Quantum bond vibrations in a C₁₅H₁₁ skeleton with one five-membered ring and two six-membered rings

In a Su–Schrieffer–Heeger model without Coulomb terms, 15 π electrons in all, each of spin ½, move on 15 carbon atoms, bonded along 1–2–3–4–5–6–1, 4–10–11–12–13–14–15–11, 5–7–8–9–10. The one-electron matrix h has −t on each of the 17 bonds, and each t is the coordinate of its own untruncated oscillator, with the potential (t − 1)²/κ and the quantum ω. In units of an unstrained bond's hopping, κ = 0.5 and ω = 0.05. Enclose the ground energy E, counted from the free oscillators' zero-point energy.

Bounds are rounded outwards (lower ones down, upper ones up), and both terms of a bond's energy are rounded so as to lower it. The tables' gaps come from the printed numbers.

At t = 1, det(x + h) = (x − 1)(x + 1)(x² − x − 1)(x² + x − 1)(x⁹ − 13x⁷ + 57x⁵ − 2x⁴ − 98x³ + 14x² + 56x − 18). The occupied Hückel levels are −2.418, −2.061, −1.618, −1.362, −1.000, −0.842, −0.618, −0.369, the last singly, which before rounding give −20.208. A Lewis structure that doubles 1–6, 3–4, 5–7, 8–9, 10–11, 12–13, 14–15, at t = 1.5, gives E ≤ −7·2.5 = −17.5.

At any geometry the electrons' energy is at least −tr|X|, with X = h − μ, and tr|X| ≤ tr(A + XA⁻¹X)/2 for every matrix A > 0. That is quadratic in the t's, so H lies above a set of softened harmonic oscillators. For μ = 0 and a diagonal A, each atom adds −A/2. A bond gains −ct², with c the mean of 1/A on its two atoms, and its ground energy is −c/(1 − κc) + (ω/2)(√(1 − κc) − 1).
A = 2, as in McClelland's bound, gives E ≥ −15·1 − 17(0.6667 + 0.0034) = −26.3917. Better, take A = 1.9 on the eleven atoms with two bonds and 2.3 on the four atoms with three bonds:
eight bonds of type 2–2: c = 10/19, 1 − κc = 14/19, energy −0.7143 − 0.0036
six bonds of type 2–3: c = 210/437, 1 − κc = 332/437, energy −0.6326 − 0.0033
three bonds of type 3–3: c = 10/23, 1 − κc = 18/23, energy −0.5556 − 0.0029
So E ≥ −(11·1.9 + 4·2.3)/2 − 8·0.7179 − 6·0.6359 − 3·0.5585 = −26.2841.

From above, relaxing the bonds to t = 1 + κp, with p the bond order, moves the levels to −3.10, −2.67, −2.14, −1.76, −1.30, −1.10, −0.90, −0.43, at an elastic cost of 3.085. From the unrounded levels, that determinant gives E ≤ −23.282, and mixing in states with one phonon and one electron–hole pair gives E ≤ −23.306 (40 ms). The tables give upper minus lower bound relative to the upper bound's gain over Hückel, here 3.098. The choice A = |X|, with μ at the Fermi level, makes the inequality exact at one geometry, but here μ lies on the half-filled level, so |X| is singular. The first two rows are worked above, and the last bound is a separate certificate with a full matrix A.
A | E ≥ | gap
a number | −26.3917 | 100%
by number of bonds | −26.2841 | 96%
optimized (50 ms) | −23.516 | 6.8%

The optimized A leaves frequencies of 0.21 to 0.87 times ω. Against the determinant it loses 0.234, 41% of that in the potential's minimum and 59% in zero-point energy, while the phonon admixture gains 0.024. Uncertified:
bonds | relaxed t | mean t in the lower bound
1–2 | 1.31 | 1.30
1–6 | 1.36 | 1.36
2–3 | 1.35 | 1.35
3–4 | 1.30 | 1.29
4–5, 5–7 | 1.27 | 1.27
4–10 | 1.23 | 1.23
5–6 | 1.28 | 1.27
7–8 | 1.34 | 1.34
8–9 | 1.33 | 1.32
9–10 | 1.29 | 1.29
10–11 | 1.26 | 1.25
11–12, 11–15, 13–14 | 1.24 | 1.25
12–13, 14–15 | 1.38 | 1.37

one change | range of relaxed t | E ≥, optimized A | E ≤ | gap
ω = 0.03 | as above | −23.459 | −23.297 | 5.2%
ω = 0.3 | as above | −24.069 | −23.407 | 21%
ω = 0.5 | as above | −24.434 | −23.472 | 29%
ω = 1 | as above | −25.243 | −23.598 | 49%
κ = 0.1 | 1.05 to 1.07 | −20.897 | −20.827 | 11%
κ = 0.2 | 1.09 to 1.15 | −21.556 | −21.446 | 8.9%
κ = 0.3 | 1.14 to 1.23 | −22.210 | −22.066 | 7.8%
κ = 1.2 | 1.48 to 1.97 | −28.141 | −27.664 | 6.4%
κ = 1.5 | 1.57 to 2.24 | −30.151 | −29.542 | 6.5%